Ground-state phase diagram of the 4-state Potts model on the rectangular lattice

The infinite rectangular lattice consists of the integer points (x, y), with metric R² = x² + 2y². Each site has one of 4 colours s, and H = Σ J δ(sᵢ, sⱼ), counting each pair once, with couplings labelled by symmetry class.

class | R² | example | pairs per site
1 | 1 | (0,0) to (1,0) | 1
2 | 2 | (0,0) to (0,1) | 1
5 | 6 | (0,0) to (2,1) | 2

Bound the ground-state energy per site, E₀, for all real J₁, J₂ and J₅.

With spatial averages P = ⟨δ(sᵢ, sⱼ)⟩, the energy per site is E = J₁P₁ + J₂P₂ + 2J₅P₅. An inequality that holds in every state of a small cluster can be averaged over all the cluster's symmetry images. That makes it a linear constraint on these moments in any configuration, periodic or not. Below, a, b, c, … are the values on a cluster's sites, in order, and brackets give the classes of their pairs.

On the parallelogram a (1,1), b (0,1), c (0,0), d (−1,0) [ab, cd in class 1; bc in 2; da in 5], one of a = b, b = c, c = d, d ≠ a must fail. Their failure rates obey 2(1 − P₁) + (1 − P₂) + (P₅) ≥ 1, or L₁ = 2 − 2P₁ − P₂ + P₅ ≥ 0.
On the parallelogram a (0,0), b (−1,0), c (1,1), d (0,1) [ab, cd in 1; da in 2; bc in 5], one of a = b, b = c, c = d, d ≠ a must fail. Their failure rates obey 2(1 − P₁) + (1 − P₅) + (P₂) ≥ 1, or L₂ = 2 − 2P₁ + P₂ − P₅ ≥ 0.

These, with the obvious P₁ ≥ 0, P₂ ≥ 0, 1 − P₂ ≥ 0, P₅ ≥ 0 and 1 − P₅ ≥ 0, enclose a polytope with 8 vertices. As E is linear, its least value at a vertex bounds E₀ from below.

vertex | k with Lₖ = 0 | P₁ | P₂ | P₅ | E
I | 1, 2 | 1 | 1 | 1 | J₁ + J₂ + 2J₅
II | 1, 2 | 1 | 0 | 0 | J₁
III | – | 0 | 1 | 1 | J₂ + 2J₅
IV | – | 0 | 0 | 0 | 0
V | – | 0 | 1 | 0 | J₂
VI | 1 | 1/2 | 1 | 0 | (J₁ + 2J₂)/2
VII | 2 | 1/2 | 0 | 1 | (J₁ + 4J₅)/2
VIII | – | 0 | 0 | 1 | 2J₅

Periodic structures realize these:
I: colour 1 everywhere.
II: colour 1 where y ≡ 0 mod 2; otherwise colour 2 (2-site cell).
III: colour 1 where x ≡ 0 mod 2; otherwise colour 2 (2-site cell).
IV: colour 1 where x + y ≡ 0 mod 2; otherwise colour 2 (2-site cell).
V: colour 1 where x ≡ 0 mod 3; colour 2 for 1; otherwise colour 3 (3-site cell).
VI: colour 1 where x ≡ 0, 1 mod 4; otherwise colour 2 (4-site cell).
VII: colour 1 where x + 2y ≡ 0, 1 mod 4; otherwise colour 2 (4-site cell).
VIII: colour 1 where x + 2y ≡ 0 mod 4; colour 2 for 3; colour 3 for 1; otherwise colour 4 (4-site cell).

As all 8 are realized, the bound is always exact. A realized vertex is a ground state wherever no adjacent vertex (in brackets) is lower, for example:
II: J₂ + 2J₅ ≥ 0 (I), J₁ ≤ 0 (IV), 2J₂ ≥ J₁ (VI), 4J₅ ≥ J₁ (VII).
III: J₁ ≥ 0 (I), J₅ ≤ 0 (V), J₂ ≤ 0 (VIII).
IV: J₁ ≥ 0 (II), J₂ ≥ 0 (V), J₅ ≥ 0 (VIII).
V: J₅ ≥ 0 (III), J₂ ≤ 0 (IV), J₁ ≥ 0 (VI).
VI: J₁ + 4J₅ ≥ 0 (I), J₁ ≥ 2J₂ (II), J₁ ≤ 0 (V).
VII: J₁ + 2J₂ ≥ 0 (I), J₁ ≥ 4J₅ (II), J₁ ≤ 0 (VIII).
VIII: J₂ ≥ 0 (III), J₅ ≤ 0 (IV), J₁ ≥ 0 (VII).

The last table starts from the box in which each moment has its own range, and admits the Lₖ by cluster size. It counts the region's vertices and those that a structure realizes. The searches whose results were kept took under 0.01 s, with candidate clusters and inequalities already listed.

inequalities | vertices | realized | relative volume
none | 8 | 6 | 1.20
up to 4 sites | 8 | 8 | 1.00